The best order of 6 unequal parallel dipoles in a linear harmonic trap

6 classical particles move on the x axis: 5 of kind A (moment q = 4, trap energy 2x²) and 1 of kind B (moment q = 9, trap energy 4.5x²). A pair at distance r adds qq′/r³. Find the order in the ground state, and enclose its energy E₀.

Bounds, including the cost of other orders, are rounded outwards (lower ones down, upper ones up), and the closest rival's energy down and its slack up. Percentages come from the printed bounds.

Clusters first. Write each trap energy as kx²/2. The k total 29, so Lagrange's identity bounds the trap energy below by Σ_pairs kk′r²/58, and each pair can be minimized alone.
pair | number | energy | best r | minimum
AA | 10 | (8/29)r² + 16/r³ | 2.443 | 2.7438
AB | 5 | (18/29)r² + 36/r³ | 2.443 | 6.1735
So E₀ ≥ 58.30. The sum of a triple's three such pair energies has the minimum (certified as below) AAA 10.8688 (×10), ABA 18.2829 (×10). Each pair lies in 4 triples, and dividing the total by 4 gives E₀ ≥ 72.87. The 15 clusters of 4, divided by 6, give 89.30. The 6 clusters of 5, divided by 4, give 103.25.

In a fixed order each pair energy is convex in x′ − x, so it lies above its tangent at trial positions, a constant force 3qq′/r⁴. The particles then decouple. With G the net force on one from the others, minimizing kx²/2 − Gx gives E ≥ E_trial − Σ (kx − G)²/(2k) for that whole order. Take AAABAA at −3.58, −2.19, −0.94, 0.53, 2.06, 3.47. For each later particle, a row gives the distance, the pair energy and the force on that particle.
A₁ | 1.39, 5.9577, 12.858 | 2.64, 0.8696, 0.988 | 4.11, 0.5185, 0.378 | 5.64, 0.0892, 0.047 | 7.05, 0.0457, 0.019
A₂ | 1.25, 8.192, 19.661 | 2.72, 1.7889, 1.973 | 4.25, 0.2084, 0.147 | 5.66, 0.0882, 0.047
A₃ | 1.47, 11.3331, 23.129 | 3, 0.5926, 0.593 | 4.41, 0.1866, 0.127
B₄ | 1.53, 10.0514, 19.709 | 2.94, 1.4166, 1.446
A₅ | 1.41, 5.7077, 12.144
particle | G | kx | slack
A₁ | −14.29 | −14.32 | 0.00011
A₂ | −8.97 | −8.76 | 0.0055
A₃ | −3.2 | −3.76 | 0.039
B₄ | 4.325 | 4.77 | 0.011
A₅ | 8.352 | 8.24 | 0.0016
A₆ | 13.783 | 13.88 | 0.0012
The rows' pair energies sum to 7.4807 + 10.2775 + 12.1123 + 11.468 + 5.7077, and the trap adds 70.8253. The minimum for AAABAA is therefore in [117.813, 117.872].

trial for AAABAA | lower | upper | gap/E₀
equal spacing 1.4 from −3.6, matched to the equilibrium | 82 | 120 | 32%
equilibrium rounded to 0.1 | 105 | 119 | 12%
equilibrium rounded to 0.01 | 117.813 | 117.872 | 0.050%
equilibrium rounded to 0.001 | 117.86944 | 117.87005 | 0.00052%
Measured from the final upper bound, the cluster bounds leave 51%, 38%, 24% and 12%.

The closest rival, AAAABA, taken at −3.67, −2.29, −1.06, 0.14, 1.59, 3.31, has the unbalanced forces 0.021, −0.478, 0.776, −0.714, 0.589, −0.224, so it can't go below its energy less its slack, 121.764 − 0.194 = 121.57. Certifying all 3 orders (up to reflection) at their equilibria, in interval arithmetic, took under 0.01 s.
rank | order | spacings | E, at least
1 | AAABAA | 1.39, 1.25, 1.46, 1.53, 1.41 | 117.87001
2 | AAAABA | 1.38, 1.24, 1.20, 1.46, 1.71 | 121.76
3 | AAAAAB | 1.37, 1.23, 1.18, 1.18, 1.50 | 129.98
The first equilibrium's energy is at most 117.87002. So 117.87001 ≤ E₀ ≤ 117.87002, and the ground state is AAABAA. Any inequivalent order costs at least 3.8 more, about 3.2% of E₀.